A sum of squares for free fermions on an infinite decorated chain of three sites per cell

The c are fermion operators, and n = c†c. The number of particles is free. H is the sum of h over all shifts of the site numbers by multiples of 3. Enclose the ground-state energy per cell, e₀, for
  h = 2n₂ − n₃ − (c†₁c₃ − c†₁c₄ + 3c†₂c₃ + c†₂c₄ + c†₃c₅ + h.c.)

Bounds are rounded outwards (lower ones down, upper ones up). Percentages come from the rounded numbers as printed.

The aim is to write the energy as a constant plus squares A†A, whose means cannot be negative. H is unchanged by complex conjugation and shifts. Average the ground state over the group that these generate, and write ≃ between operators that then have equal means. Then h ≃ 2n₂ − n₃ − 2c†₁c₃ + 2c†₁c₄ − 6c†₂c₃ − 2c†₂c₄ − 2c†₃c₅. Take
  A₁ = 9c₂ − 5c₃ − 3c₄ + 2c₅ + c₆ − c₇
    A₁†A₁ = 81n₂ + 25n₃ + 9n₄ + 4n₅ + n₆ + n₇ − (45c†₂c₃ + 27c†₂c₄ − 18c†₂c₅ − 9c†₂c₆ + 9c†₂c₇ − 15c†₃c₄ + 10c†₃c₅ + 5c†₃c₆ − 5c†₃c₇ + 6c†₄c₅ + 3c†₄c₆ − 3c†₄c₇ − 2c†₅c₆ + 2c†₅c₇ + c†₆c₇ + h.c.) ≃ 10n₁ + 85n₂ + 26n₃ − 12c†₁c₂ − 6c†₁c₃ + 6c†₁c₄ − 86c†₂c₃ − 58c†₂c₄ + 36c†₂c₅ + 18c†₂c₆ − 18c†₂c₇ + 28c†₃c₄ − 20c†₃c₅ − 10c†₃c₆ + 10c†₃c₇
  A₂ = c₁ − c₃ + 2c₄ + 8c₅ − 5c₆
    A₂†A₂ = n₁ + n₃ + 4n₄ + 64n₅ + 25n₆ − (c†₁c₃ − 2c†₁c₄ − 8c†₁c₅ + 5c†₁c₆ + 2c†₃c₄ + 8c†₃c₅ − 5c†₃c₆ − 16c†₄c₅ + 10c†₄c₆ + 40c†₅c₆ + h.c.) ≃ 5n₁ + 64n₂ + 26n₃ + 32c†₁c₂ − 22c†₁c₃ + 4c†₁c₄ + 16c†₁c₅ − 10c†₁c₆ − 80c†₂c₃ − 4c†₃c₄ − 16c†₃c₅ + 10c†₃c₆
  A₃ = 3c₁ − 2c₃ + 4c₄ + 2c₇
    A₃†A₃ = 9n₁ + 4n₃ + 16n₄ + 4n₇ − (6c†₁c₃ − 12c†₁c₄ − 6c†₁c₇ + 8c†₃c₄ + 4c†₃c₇ − 8c†₄c₇ + h.c.) ≃ 29n₁ + 4n₃ − 12c†₁c₃ + 40c†₁c₄ + 12c†₁c₇ − 16c†₃c₄ − 8c†₃c₇
  A₄ = 2c†₁ + 6c†₂ + 10c†₃ + c†₄ + 3c†₅
    A₄†A₄ = 150 − 4n₁ − 36n₂ − 100n₃ − n₄ − 9n₅ − (12c†₁c₂ + 20c†₁c₃ + 2c†₁c₄ + 6c†₁c₅ + 60c†₂c₃ + 6c†₂c₄ + 18c†₂c₅ + 10c†₃c₄ + 30c†₃c₅ + 3c†₄c₅ + h.c.) ≃ 150 − 5n₁ − 45n₂ − 100n₃ − 30c†₁c₂ − 40c†₁c₃ − 4c†₁c₄ − 12c†₁c₅ − 120c†₂c₃ − 12c†₂c₄ − 36c†₂c₅ − 20c†₃c₄ − 60c†₃c₅
  A₅ = 2c†₁ − 3c†₂ − 5c†₄ − 2c†₆ + 3c†₇
    A₅†A₅ = 51 − 4n₁ − 9n₂ − 25n₄ − 4n₆ − 9n₇ + (6c†₁c₂ + 10c†₁c₄ + 4c†₁c₆ − 6c†₁c₇ − 15c†₂c₄ − 6c†₂c₆ + 9c†₂c₇ − 10c†₄c₆ + 15c†₄c₇ + 6c†₆c₇ + h.c.) ≃ 51 − 38n₁ − 9n₂ − 4n₃ + 12c†₁c₂ − 20c†₁c₃ + 50c†₁c₄ + 8c†₁c₆ − 12c†₁c₇ − 30c†₂c₄ − 12c†₂c₆ + 18c†₂c₇ + 12c†₃c₄
Let W = A₁†A₁ + A₂†A₂ + A₃†A₃ + A₄†A₄ + A₅†A₅, and compare it with the energy term by term:
operator | coefficient in W | in 48h
c†₁c₃ | −6 − 22 − 12 − 40 − 20 = −100 | −96
c†₁c₄ | 6 + 4 + 40 − 4 + 50 = 96 | 96
c†₂c₃ | −86 − 80 − 120 = −286 | −288
c†₂c₄ | −58 − 12 − 30 = −100 | −96
c†₃c₅ | −20 − 16 − 60 = −96 | −96
n₂ | 85 + 64 − 45 − 9 = 95 | 96
n₃ | 26 + 26 + 4 − 100 − 4 = −48 | −48
c†₂c₅ | 36 − 36 = 0 | 0
c†₂c₆ | 18 − 12 = 6 | 0
c†₂c₇ | −18 + 18 = 0 | 0
c†₃c₄ | 28 − 4 − 16 − 20 + 12 = 0 | 0
c†₃c₆ | −10 + 10 = 0 | 0
c†₃c₇ | 10 − 8 = 2 | 0
n₁ | 10 + 5 + 29 − 5 − 38 = 1 | 0
c†₁c₂ | −12 + 32 − 30 + 12 = 2 | 0
c†₁c₅ | 16 − 12 = 4 | 0
c†₁c₆ | −10 + 8 = −2 | 0
c†₁c₇ | 12 − 12 = 0 | 0
1 | 150 + 51 = 201 | 0
So 48h ≃ W − 201 − n₁ + n₂ − 2c†₁c₂ + 4c†₁c₃ − 4c†₁c₅ + 2c†₁c₆ − 2c†₂c₃ + 4c†₂c₄ − 6c†₂c₆ − 2c†₃c₇. As ⟨W⟩ ≥ 0 and products of n's have means in [0, 1] and the other terms in [−½, ½], e₀ ≥ (−201 − 1 − 1 − 2 − 2 − 1 − 1 − 2 − 3 − 1)/48 = −215/48 ≥ −4.4792.

For an upper bound, take the product (unnormalized; a ket lists its sites' occupations, and its own creation operators stand in the order of those sites), repeated every six sites:
  4|1100⟩ + 6|1010⟩ + 3|1001⟩ − 2|0110⟩ + 4|0101⟩ + 7|0011⟩ on sites 1, 2, 3 and 4, with ⟨c†₁c₃⟩ = 29/130, ⟨c†₁c₄⟩ = −29/65, ⟨c†₂c₃⟩ = 2/5, ⟨c†₂c₄⟩ = 1/5, ⟨n₂⟩ = 18/65, ⟨n₃⟩ = 89/130
  2|10⟩ + 3|01⟩ on sites 5 and 6, with ⟨c†₅c₆⟩ = 6/13, ⟨n₅⟩ = 4/13, ⟨n₆⟩ = 9/13
The blocks are created one after another. Between two of them, hopping has mean 0, and densities are independent. For two cells, this gives −2·(29/130) + 2·(−29/65) − 6·(2/5) − 2·(1/5) − 6·(6/13) = −449/65 from the hopping and 2·(18/65) − 89/130 + 2·(4/13) − 9/13 = −27/130 from the site terms. So per cell ⟨h⟩ = −185/52 ≤ −3.5576.

Hence −4.4792 ≤ e₀ ≤ −3.5576, a gap of 27% of the energy that the trial state gains by hopping (3.454 per cell). A ring of 12 sites gives −3.760 (uncertified).